Free energy of the Ising model with couplings of both signs on the hexagonal close-packed lattice with two types of bond

The infinite hexagonal close-packed lattice has sites A and B in each cell (x,y,z). With a bare letter meaning cell 0, the bonds of type 1 are the translates of A–A(1,0,0), A–A(0,1,0), A–A(1,−1,0), A–B, A–B(1,0,0), A–B(0,1,0), A–B(0,0,−1), A–B(1,0,−1) and A–B(0,1,−1); those of type 2 are the translates of B–B(1,0,0), B–B(0,1,0) and B–B(1,−1,0). Each site has a spin + or −, and δᵢⱼ is 1 for equal spins and 0 otherwise. The Boltzmann weight has a factor (5/6)^δᵢⱼ for each bond of type 1 and (11/10)^δᵢⱼ for each bond of type 2. Up to a shift of the energy's zero, that is H = −ΣJσᵢσⱼ with βJ₁ = −0.091 and βJ₂ = 0.048. Z sums these weights on a box of N sites with free boundaries. Bound p = lim (ln Z)/N, which is −βf per site.

Bounds are rounded outwards (lower ones down, upper ones up), and the gaps between them come from the printed numbers.

The best product state found is uniform. By Gibbs–Bogoliubov, p is at least any state's entropy plus its mean log weight, here ln 2 + (9/4) ln(5/6) + (3/4) ln(11/10), so p ≥ 0.3544.

Order the sites by z, then y, then x, then letter, and write the weight as a product of one factor W per site, which depends on that site and on a few earlier ones, its shield. Summing over the last site turns its W into a number R(shield), and so on backwards, so each site multiplies Z by between min R and max R. Moving a positive factor from some sites in one W to their translates in another leaves p unchanged, and can make R more even. Each site is numbered 0, and its shield 1, 2, … is the first k of its list.
A: A(−1,0,0), A(1,−1,0), A(0,−1,0), B(0,1,−1), B(1,0,−1), B(0,0,−1), B(1,1,−1), B(0,2,−1), B(−1,2,−1), B(1,−1,0), A(2,−1,0), B(−1,1,−1), B(2,0,−1), B(2,−1,0)
B: A, B(−1,0,0), A(−1,0,0), B(1,−1,0), B(0,−1,0), A(0,−1,0), A(1,−1,0), B(2,−1,0), B(−1,−1,0), B(1,−2,0), B(−2,0,0), B(0,1,−1), B(−1,1,−1), B(2,−2,0)
Shield states are listed up to reversing all spins.

With nothing moved, only the sites that interact with site 0 matter.
A: W = (5/6)^(δ₀₁ + δ₀₂ + δ₀₃ + δ₀₄ + δ₀₅ + δ₀₆), so R(++++++) = 0.335 + 1 = 1.335, R(+++++−) = R(++++−+) = R(+++−++) = R(++−+++) = R(+−++++) = R(+−−−−−) = 0.402 + 0.833 = 1.235, R(+++−−−) = R(++−+−−) = R(++−−+−) = R(++−−−+) = R(+−++−−) = R(+−+−+−) = R(+−+−−+) = R(+−−++−) = R(+−−+−+) = R(+−−−++) = 2×0.5787 ≈ 1.157, and otherwise R = 1.177.
B: W = (5/6)^(δ₀₁ + δ₀₃ + δ₀₆) · (11/10)^(δ₀₂ + δ₀₄ + δ₀₅). The 32 sums run from R(++++−−) = 0.840 + 0.917 = 1.757 to R(+−+−−+) = 0.579 + 1.331 = 1.910.
Hence, rounding outwards, 1.157 × 1.756 ≤ e^(2p) ≤ 1.335 × 1.910, and 0.354 ≤ p ≤ 0.469.

At k = 6, move factors from 2,3 of A to 0,1 of A; 2,5 of A to 0,4 of A; 5,6 of A to 0,2 of B; 1,3 of B to 0,1 of A; 1,6 of B to 0,3 of A and 2,3 of B to 0,1 of B.
A: W = (5/6)^(δ₀₁ + δ₀₂ + δ₀₃ + δ₀₄ + δ₀₅ + δ₀₆) · (29/28)^(δ₀₁ − δ₂₃) · (27/26)^(δ₀₄ − δ₂₅) · (38/39)^δ₅₆ · (26/25)^δ₀₁ · (33/32)^δ₀₃. The 32 sums run from R(+−−+−−) = 0.7037 + 0.4505 ≈ 1.154 to R(+−++++) = 0.452 + 0.812 = 1.264.
B: W = (5/6)^(δ₀₁ + δ₀₃ + δ₀₆) · (11/10)^(δ₀₂ + δ₀₄ + δ₀₅) · (39/38)^δ₀₂ · (25/26)^δ₁₃ · (32/33)^δ₁₆ · (40/41)^(δ₀₁ − δ₂₃). The 32 sums run from R(+−++++) = 0.637 + 1.053 = 1.690 to R(+−−++−) = 1.008 + 0.804 = 1.812.
Hence, rounding outwards, 1.154 × 1.689 ≤ e^(2p) ≤ 1.264 × 1.812, and 0.333 ≤ p ≤ 0.415.

Next, arbitrary moved factors are optimized for each side separately, the lower one by a local search. The upper bound is then the Markov entropy decomposition, which replaces the entropy per site by that of a site given its shield. Gaps are relative to Δ = p − 0.3544, the gain over uniformly random states, which is 0.0190 at the midpoint of the best bounds.
k | shield states | p ≥ | p ≤ | gap/Δ | time
6 | 64 | 0.356 | 0.390 | 179% | 0.09 s
7 | 128 | 0.358 | 0.387 | 153% | 0.1 s
8 | 256 | 0.361 | 0.385 | 126% | 0.2 s
9 | 512 | 0.361 | 0.385 | 126% | 0.3 s
10 | 1,024 | 0.361 | 0.384 | 121% | 0.6 s
11 | 2,048 | 0.361 | 0.383 | 116% | 1 s
12 | 4,096 | 0.366 | 0.381 | 79% | 3 s
13 | 8,192 | 0.367 | 0.379 | 63% | 7 s
14 | 16,384 | 0.3691 | 0.3777 | 45% | 17 s

Adding B(−1,1,−1) for A and B(0,1,−1) for B at k = 12 divides the gap by 1.5, while adding B(−1,2,−1) for A and B(−1,−1,0) for B at k = 9 doesn't change it to the digits shown. The Bethe approximation, 0.3748, is not excluded by the bounds. At k = 9, the upper bound is 0.469 with nothing moved, no better with one-site factors and 0.385 with pairs, as with all factors.

The local distribution that attains the k = 14 upper bound has, uncertified, ⟨δᵢⱼ⟩ = 0.453 on type 1 and ⟨δᵢⱼ⟩ = 0.556 on type 2, against 0.500 and 0.500 in the product state. With the weight (11/10)^(δᵢⱼ) changed to w^(δᵢⱼ), w = 11/12 gives p ≤ 0.2374 and w = 33/25 gives p ≤ 0.5415. As p is convex in ln w, with slope (3/2)⟨δᵢⱼ⟩ on type 2, chords to p ≥ 0.3691 prove 0.48 ≤ ⟨δᵢⱼ⟩ ≤ 0.64, averaged over bonds of type 2.